The anatomy of a DQG certificate for ClSiF, (10e, 8o)

The model geometry is Cs, with these bond lengths in Å: Si–F 1.63; Si–Cl 2.09. Angle: Cl–Si–F 100°. H is the Coulomb Hamiltonian of 10 electrons in the 8 natural orbitals of a ¹A′ CASSCF/cc-pVDZ solution, with 15 inner orbitals (12 a′, 3 a″) kept full. This finite model is defined by its integrals in double precision, and its lower bounds say nothing about the continuum.

Orbitals (Cs labels; main atomic weights; outer means beyond the valence shells):
1 (a′): on Si; Si 3s 78%, Si 3p 17%
2 (a′): on F; F 2s 87%, F 2p 8%
3 (a′): F 2p
4 (a″): F 2pπ
5 (a′): σ(Si–F); F 2p 79%, Si 3p 13%
6 (a′): partly outer F p
7 (a″), 8 (a′): outer F p

The determinant Φ with occupations |22222000⟩ lies at −847.9490 hartree. E is H's lowest singlet eigenvalue, in millihartree (mEh) from there, and −E will be called the correlation energy. Which spin and symmetry blocks of the D, Q and G conditions carry the lower bound, and which squares hold its slack?

Energy bounds are rounded outwards (lower ones down, upper ones up). The gaps and percentages that follow come from the printed numbers, except the channels' shares in Φ and Ψ, which are rounded to add up to 100%.

⟨H⟩ is linear in the one- and two-electron density matrices (the moments), so its minimum under conditions that every state obeys is a lower bound, here certified in interval arithmetic. The minimizing moments are called the optimum. With annihilators a, occupations n = a†a and their total N, ⟨B†B⟩ ≥ 0 for any linear combination B of monomials aa (D), a†a† (Q) or a†a (G). For aaa (T1) or a†aa (T2), the three-electron terms cancel in ⟨B†B + BB†⟩ ≥ 0. T2′ is ⟨B†B + CC†⟩ ≥ 0, where C is of type a†aa and B adds single annihilators to it. The moments are spin-invariant, and obey the sum rules ⟨X(N − 10)⟩ = ⟨XS_z⟩ = 0 for X = 1 or a†a. So the 10 electrons form 15 singlet and 30 triplet pairs, and the 6 holes 6 and 9. The singlet operators are P(p,q) = (a_p↑a_q↓ + a_q↑a_p↓)/√2, P(p,p) = a_p↑a_p↓ and C(p,q) = (a†_p↑a_q↑ + a†_p↓a_q↓)/√2, and the triplets are represented by R(p,q) = a_p↑a_q↑ and M(p,q) = a†_p↑a_q↓. Each condition thus splits into a singlet and a triplet channel, which are matrices with a row for each operator.

Full CI (616 ¹A′ functions) gives a state Ψ with the leading weights |22222000⟩ 0.970, |22211110⟩ 0.0063, |22112011⟩ 0.0056, |22121101⟩ 0.0053, |22220200⟩ 0.0041, |22202020⟩ 0.0038 and occupations 2.000, 1.999, 1.982, 1.979, 1.979, 0.022, 0.021, 0.018. Ψ proves E ≤ −101.392 and is numerically exact, so a lower bound's gap to that is its own slack. DQG gives E ≥ −103.77 in 0.4 s, a gap of 2.378 mEh, or 2.3% of the correlation energy.

The multipliers found write H − L = Σ w B†B, with L the bound and w ≥ 0 in mEh, up to the sum rules and the spin average. So in Φ the squares add up to −L = 103.77 mEh. These are the largest, with the leading terms of each normalized B (all such details are uncertified).
block | terms of B that annihilate Φ | its other terms | w | ⟨B†B⟩ in Φ | product
G singlet A′ | 0.57 C(5,6) + 0.55 C(3,8) − 0.51 C(4,7) + … | 0.21 C(1,1) − 0.12 C(7,4) + 0.12 C(6,5) + 0.11 C(8,3) − 0.07 C(3,3) + … | 2089 | 0.040 | 83.6
G triplet A′ | 0.56 M(3,8) + 0.52 M(5,6) − 0.52 M(4,7) + … | −0.05 M(6,5) + 0.05 M(7,4) − 0.05 M(8,3) + 0.01 M(6,2) | 1348 | 0.0071 | 9.57
D singlet A′ | 0.60 P(6,6) + 0.59 P(8,8) + 0.54 P(7,7) + … | 0.05 P(5,5) + 0.04 P(4,4) + 0.04 P(3,3) + 0.02 P(2,2) + 0.02 P(1,1) + … | 489 | 0.0062 | 3.03
Q singlet A′ | 0.97 P†(2,2) − 0.16 P†(1,2) + … | 0.02 P†(7,7) + 0.02 P†(8,8) + 0.01 P†(6,6) | 2816 | 0.00084 | 2.37
That is 95% of the sum.

In Ψ they add up to the gap, and the bound would be exact if every B annihilated Ψ. These are the largest there.
block | terms of B that annihilate Φ | its other terms | w | ⟨B†B⟩ in Ψ | product
G singlet A′ | 0.57 C(5,6) + 0.55 C(3,8) − 0.51 C(4,7) + … | 0.21 C(1,1) − 0.12 C(7,4) + 0.12 C(6,5) + 0.11 C(8,3) − 0.07 C(3,3) + … | 2089 | 0.00025 | 0.522
G singlet A″ | 0.61 C(4,6) − 0.58 C(5,7) + 0.22 C(2,7) + … | 0.01 C(7,2) + 0.01 C(7,1) + … | 667 | 0.00020 | 0.133
G singlet A′ | 0.72 C(5,6) − 0.61 C(3,8) − 0.22 C(2,6) + … | −0.04 C(1,1) + 0.03 C(3,3) + 0.02 C(4,4) − 0.02 C(5,5) + 0.01 C(2,2) + … | 694 | 0.00018 | 0.125
G singlet A′ | 0.67 C(5,8) + 0.66 C(3,6) − 0.23 C(2,8) + … | 0.03 C(1,1) − 0.01 C(2,2) − 0.01 C(8,2) − 0.01 C(3,3) + … | 698 | 0.00018 | 0.126
That is 38% of the sum.

Each channel's share of those two sums, over all its squares before rounding, and the bound without it:
channel | rows | in Φ | in Ψ | E ≥ without it | factor on the gap
D singlet | 36 | 3% | 2% | −105.87 | ×1.88
D triplet | 28 | < 1% | < 1% | −103.77 | ×1.00
Q singlet | 36 | 6% | 15% | −112.75 | ×4.78
Q triplet | 28 | < 1% | 6% | −105.10 | ×1.56
G singlet | 64 | 81% | 63% | −604 | ×211
G triplet | 64 | 10% | 14% | −109.63 | ×3.46

Without the G singlet, the optimum violates G, for example on orbitals 3 [F 2p], 4 [F 2pπ], 5 [σ(Si–F)], 6 [partly outer F p] and 7, 8 [outer F p]. Take B₁ = a†₈↑a₃↑, B₂ = a†₇↓a₄↓ and B₃ = a†₅↑a₆↑.
rounded mean of | Ψ | optimum
B₁†B₁ = n₃↑(1−n₈↑) = n₃↑ − n₃↑n₈↑ | 0.991 | 0.930
B₂†B₂ = n₄↓(1−n₇↓) = n₄↓ − n₄↓n₇↓ | 0.989 | 0.930
B₃†B₃ = (1−n₅↑)n₆↑ = n₆↑ − n₅↑n₆↑ | 0.010 | 0.069
B₁†B₂ = a†₃↑a₈↑a†₇↓a₄↓ = −a†₃↑a†₇↓a₈↑a₄↓ | −0.006 | −0.001
B₁†B₃ = a†₃↑a₈↑a†₅↑a₆↑ = −a†₃↑a†₅↑a₈↑a₆↑ | −0.031 | −0.253
B₂†B₃ = a†₄↓a₇↓a†₅↑a₆↑ = −a†₄↓a†₅↑a₇↓a₆↑ | 0.045 | 0.253
For B = B₁ − B₂ + 3B₃, the last column gives ⟨B†B⟩ = 0.930 + 0.930 + 9×0.069 + 2×0.001 − 6×0.253 − 6×0.253 = −0.553, against 1.626 in Ψ.

Without the Q singlet, the optimum violates Q, for example on orbitals 4 [F 2pπ] and 7 [outer F p]. Take B₁ = a†₇↑a†₇↓ and B₂ = a†₄↑a†₄↓.
rounded mean of | Ψ | optimum
B₁†B₁ = (1−n₇↑)(1−n₇↓) = 1 − n₇↑ − n₇↓ + n₇↑n₇↓ | 0.9833 | 0.9828
B₂†B₂ = (1−n₄↑)(1−n₄↓) = 1 − n₄↑ − n₄↓ + n₄↑n₄↓ | 0.0042 | 0.0027
B₁†B₂ = a₇↓a₇↑a†₄↑a†₄↓ = a†₄↑a†₄↓a₇↓a₇↑ | −0.0623 | −0.0717
In the last column the cross term's size exceeds the Cauchy–Schwarz limit √(0.9828×0.0027) = 0.0515. For B = B₁ + 10B₂, ⟨B†B⟩ = 0.9828 + 100×0.0027 − 20×0.0717 = −0.1812, against 0.1573 in Ψ.

Without the G triplet, the optimum violates G, for example on orbitals 4 [F 2pπ], 5 [σ(Si–F)], 6 [partly outer F p] and 7 [outer F p]. Take B₁ = a†₆↑a₅↓, B₂ = a†₇↑a₄↓ and B₃ = a†₅↑a₆↓.
rounded mean of | Ψ | optimum
B₁†B₁ = n₅↓(1−n₆↑) = n₅↓ − n₅↓n₆↑ | 0.9834 | 0.9835
B₂†B₂ = n₄↓(1−n₇↑) = n₄↓ − n₄↓n₇↑ | 0.9835 | 0.9833
B₃†B₃ = (1−n₅↑)n₆↓ = n₆↓ − n₅↑n₆↓ | 0.0046 | 0.0069
B₁†B₂ = a†₅↓a₆↑a†₇↑a₄↓ = −a†₅↓a†₇↑a₆↑a₄↓ | −0.0016 | −0.0021
B₁†B₃ = a†₅↓a₆↑a†₅↑a₆↓ = −a†₅↑a†₅↓a₆↓a₆↑ | 0.0647 | 0.0820
B₂†B₃ = a†₄↓a₇↑a†₅↑a₆↓ = −a†₄↓a†₅↑a₇↑a₆↓ | −0.0115 | −0.0292
For B = 2B₁ − B₂ − 22B₃, the last column gives ⟨B†B⟩ = 4×0.9835 + 0.9833 + 484×0.0069 + 4×0.0021 − 88×0.0820 − 44×0.0292 = −0.2355, against 0.9503 in Ψ.

Without the D singlet, the optimum violates D, for example on orbitals 5 [σ(Si–F)] and 6 [partly outer F p]. Take B₁ = a₅↓a₅↑ and B₂ = a₆↓a₆↑.
rounded mean of | Ψ | optimum
B₁†B₁ = n₅↑n₅↓ | 0.9836 | 0.9842
B₂†B₂ = n₆↑n₆↓ | 0.0047 | 0.0044
B₁†B₂ = a†₅↑a†₅↓a₆↓a₆↑ | −0.0647 | −0.0725
In the last column the cross term's size exceeds the Cauchy–Schwarz limit √(0.9842×0.0044) = 0.0658. For B = B₁ + 11B₂, ⟨B†B⟩ = 0.9842 + 121×0.0044 − 22×0.0725 = −0.0784, against 0.1289 in Ψ.

Without the Q triplet, the optimum violates Q, for example on orbitals 1 [on Si], 2 [on F], 4 [F 2pπ] and 7 [outer F p]. Take B₁ = a†₄↑a†₇↑ and B₂ = a†₁↑a†₂↑.
rounded mean of | Ψ | optimum
B₁†B₁ = (1−n₄↑)(1−n₇↑) = 1 − n₄↑ − n₇↑ + n₄↑n₇↑ | 0.0004 | 0.0002
B₂†B₂ = (1−n₁↑)(1−n₂↑) = 1 − n₁↑ − n₂↑ + n₁↑n₂↑ | 0.0000 | 0.0000
B₁†B₂ = a₇↑a₄↑a†₁↑a†₂↑ = a†₁↑a†₂↑a₇↑a₄↑ | 0.0000 | −0.0009
In the last column B₂ has a mean square of about zero, which by Cauchy–Schwarz leaves no room for such a cross term. For B = B₁ + B₂, ⟨B†B⟩ = 0.0002 + 0.0000 − 2×0.0009 = −0.0016, against 0.0004 in Ψ.

Dropping a single symmetry block of G gives these lower bounds, and factors on the gap.
symmetry | rows | singlet | triplet
A′ | 40 | −604 (×211) | −109.61 (×3.46)
A″ | 24 | −109.00 (×3.20) | −103.79 (×1.01)

Adding three-index channels to DQG, one at a time:
added | rows | E ≥ | gap closed | seconds
T1 doublet | 168 | −103.40 | 16% | 0.9
T1 quartet | 56 | −103.77 | 0% | 0.6
T2′ doublet | 520 | −101.609 | 91% | 5.3
T2′ quartet | 224 | −102.966 | 34% | 1.3
all four | 968 | −101.609 | 91% | 7.4